Borromean windows of AABB and its parts, in Yukawa wells

Particles move in the three-dimensional continuum at zero total momentum, with H = Σkᵢpᵢ² + gΣxᵢⱼ v(rᵢⱼ), p = −i∇ and v(r) = −exp(−r)/r. Here k = ħ²/2m is 1 for A and 1 for B, and x is 0 for AA, 1 for AB and 0.8 for BB. Like particles are bosons. For AAB, ABB and AABB, numbered as written, bound the critical g above which H has negative spectrum. Which can be bound while none of their parts is?

Bounds are rounded outwards (lower ones down, upper ones up), which can only narrow a proved window. The table's ratios come from the printed bounds, and are also rounded outwards.

Counting nodes at zero energy shows that p² + gv first binds at g₀ ∈ [1.6798, 1.6799]. So a pair binds at g₀(kᵢ + kⱼ)/x, which is in [3.359, 3.360] for AB and [4.199, 4.200] for BB.
If the kinetic energy T is at least Σaᵢⱼpᵢⱼ², with each pᵢⱼ conjugate to rᵢⱼ, then H ≥ 0 for g ≤ g₀ min(a/x). The naive shares (kᵢ + kⱼ)/(number of bodies − 1) drop each pair's overall motion, and Hall and Post's (kᵢ + kⱼ)(mᵢ + mⱼ)/Σm do not. Better still, take a simplex with squared edges Dᵢⱼ, put (Dⱼₗ − Dᵢₗ)/2Dᵢⱼ of each spectator's pₗ into pᵢⱼ, match T whenever pᵢ = −pⱼ and the rest vanish, and tune D until a is nearly proportional to x. Shares and their equations are exact rationals, used unrounded, and decimals of a/x are rounded down. In the other direction, a trial state has negative energy above g = ⟨T⟩/⟨−Σxv⟩.

AAB. For AB, the naive a/x = 1 gives 1.679, and Hall and Post's 4/3 gives 2.239. Edges D₁₂ = 38 and D₁₃ = 26 give p₁₂ = (p₁ − p₂)/2 and p₁₃ = (p₁ − p₃)/2 − (3/13)p₂. Matching needs
a₁₂ + (361/338) a₁₃ = 2
(1/4) a₁₂ + (725/676) a₁₃ = 2
so T = (4/363) p₁₂² + (676/363) (p₁₃² + p₂₃²). Now a/x ≥ 1.862, and nothing binds up to 3.127. A Gaussian with ⟨r²⟩ ≈ (5.93, 4.05) has ⟨T⟩ ≤ 2.075 and ⟨Σxv⟩ ≤ −0.4102, so its energy is negative from g = 5.059.

ABB. For AB and BB, the naive a/x = (1, 5/4) gives 1.679, and Hall and Post's (4/3, 5/3) gives 2.239. Edges D₁₂ = 21 and D₂₃ = 23 give p₁₂ = (p₁ − p₂)/2 + (1/21)p₃ and p₂₃ = (p₂ − p₃)/2. Matching needs
1.2046 a₁₂ + (1/4) a₂₃ ≈ 2
0.5998 a₁₂ + a₂₃ ≈ 2
so T ≈ 1.422 (p₁₂² + p₁₃²) + 1.147 p₂₃². Now a/x ≥ (1.422, 1.433), and nothing binds up to 2.388. A Gaussian with ⟨r²⟩ ≈ (3.95, 4.32) has ⟨T⟩ ≤ 2.217 and ⟨Σxv⟩ ≤ −0.5738, so its energy is negative from g = 3.864.

AABB. For AB and BB, the naive a/x = (2/3, 5/6) gives 1.119, and Hall and Post's (1, 5/4) gives 1.679. Edges D₁₂ = 60, D₁₃ = 47 and D₃₄ = 43 give p₁₂ = (p₁ − p₂)/2, p₁₃ = (p₁ − p₃)/2 − (13/94)p₂ − (2/47)p₄ and p₃₄ = (p₃ − p₄)/2. Matching needs
a₁₂ + 1.6297 a₁₃ ≈ 2
(1/4) a₁₂ + 1.4344 a₁₃ + (1/4) a₃₄ ≈ 2
0.8370 a₁₃ + a₃₄ ≈ 2
so T ≈ 0.006920 p₁₂² + 1.223 (p₁₃² + p₁₄² + p₂₃² + p₂₄²) + 0.9763 p₃₄². Now a/x ≥ (1.222, 1.220), and nothing binds up to 2.049. A Gaussian with ⟨r²⟩ ≈ (5.25, 4.11, 3.77) has ⟨T⟩ ≤ 3.264 and ⟨Σxv⟩ ≤ −0.9839, so its energy is negative from g = 3.318.

Sums of correlated Gaussians (their number and time in brackets) give upper bounds. The last column is the critical g relative to the g at which one of the cluster's pairs first binds, so it is at most 1.
cluster | critical g ≥ | ≤, small basis | ≤, large basis | ratio
AAB | 3.127 | 3.401 (8, 0.1 s) | 3.341 (32, 1.0 s) | [0.930, 0.995]
ABB | 2.388 | 2.941 (8, 0.2 s) | 2.898 (32, 1.4 s) | [0.710, 0.863]
AABB | 2.049 | 2.634 (10, 0.5 s) | 2.610 (48, 10 s) | [0.609, 0.778]
AAB is bound with no bound part for 3.341 < g ≤ 3.359. ABB is bound with no bound part for 2.898 < g ≤ 3.359. AABB has negative spectrum before any pair does, but ABB is only excluded up to 2.388, so which of them binds first is undecided.